Ground-state energy of a 1:1 mixture of point ions with Z = 1 and 13 in 3 dimensions

Classical point ions of the species P and Q, with charges Z = 1 and 13, fill space in the proportions 1:1. The pair energy is Z_i Z_j/r. A rigid background of charge density −1 neutralizes them, so a formula unit takes the volume 14. Bound E₀, the infimum of the energy per formula unit PQ over all periodic arrangements, with any cell.

Bounds are rounded outwards (lower ones down, upper ones up). Gaps and other differences come from the printed bounds.

Spread each charge over a ball of radius a. That can only lower the repulsions, and the smeared system's field energy is nonnegative. Undoing the self-energy and the change in the background's attraction leaves −3Z²/(5a) − 2πZa²/5 per particle (Onsager, Lieb and Narnhofer). With one radius for all, the best volume is ΣZ²/ΣZ = 170/14, so a = 1.426 and E₀ ≥ −107.31 (bounds use the unrounded a). It's better to let each cover just the background that it neutralizes, which gives −0.9Z²/a:
species | a | bound per particle | number
P | 0.62035 | −1.45080 | 1
Q | 1.4587 | −104.27439 | 1
The sum is E₀ ≥ −105.726.

Neutral crystals can coexist as thick slabs, and their energies add. The table gives Ewald energies per particle. It has the pure crystals and the best compounds tried (overall or for this composition), whose free parameters are tuned within a range.
formula | structure type | if unmixed | change | value, at most
P | bcc | – | – | −1.44423
Q | bcc | – | – | −103.80274
PQ | rock salt | −52.62349 | −0.16 | −52.78284
PQ | NiAs (c/a = 1.63) | −52.62349 | −0.16 | −52.78235
PQ | CsCl | −52.62349 | 0.43 | −52.19514
P₂Q | AlB₂ (c/a = 0.96) | −35.56373 | −0.015 | −35.57904
P₆Q | CaB₆ | −16.06687 | −0.053 | −16.11946
The lowest combination with the right composition is PQ, with E ≤ −105.5656. Here PQ is Fm-3m with a = 3.826, P at (0, 0, 0), Q at (1/2, 1/2, 1/2). This state is 0.1604 above the better smearing bound. Overlaps account (from unrounded values) for 4.1% (P–Q) and 18.5% (Q–Q), and field energy for the rest.

More generally, replace each pair energy by a smooth h_ij(r) that is no larger. If the matrix of Fourier transforms ĥ_ij(k) is positive semidefinite, the sum of h over all pairs and self-pairs is a sum of squares over k, so keeping k = 0 alone gives E₀ ≥ [Σ n_i n_j ∫(h_ij − v_ij)/14 − Σ n_i h_ii(0)]/2, where n = 1, 1 and v_ij is the true pair energy. A semidefinite program takes h_ij as a Gaussian-smoothed pair energy plus a polynomial in r² times a Gaussian, and interval arithmetic verifies it. Its dual is the relaxed optimum, a set of neighbour shells (uncertified, and counted only above 0.02 neighbours) that no crystal need have. The uniform balls aren't among these functions, which is why a low degree can do worse. The table has the nearest shell of each kind of pair. Gaps are relative to the size of the upper bound.
method | P around P | Q around P | Q around Q | lower bound | gap | seconds (per Gaussian width)
one radius | – | – | – | −107.31 | 1.7% | –
own radii | – | – | – | −105.726 | 0.15% | –
degree 3 | 7.03 at 1.34 | 6.11 at 2.03 | 14.6 at 2.77 | −106.023 | 0.43% | 1.0
degree 7 | 0.1 at 1.11 | 6.15 at 1.93 | 12.5 at 2.72 | −105.6220 | 0.053% | 1.0
degree 15 | 0.19 at 1.10 | 5.97 at 1.92 | 12.3 at 2.71 | −105.5991 | 0.032% | 2.6
degree 25 | 0.17 at 1.10 | 5.97 at 1.92 | 12.3 at 2.71 | −105.5984 | 0.031% | 3.9
So −105.5984 ≤ E₀ ≤ −105.5656. For comparison, PQ has 12 P around P at 2.71, 6 Q around P at 1.91 and 12 Q around Q at 2.71.

Do the species mix? For one species with Z = 1 at density 1, the same method proves an energy ε of at least −1.448107 per particle. By scaling, a fully separated state, whatever its crystals, has E ≥ Σ n Z^(5/3) ε ≥ −105.5295, and the pure crystals above give E ≤ −105.2469. The combination above is lower, so mixing saves between 0.0361 and 0.3515 per formula unit.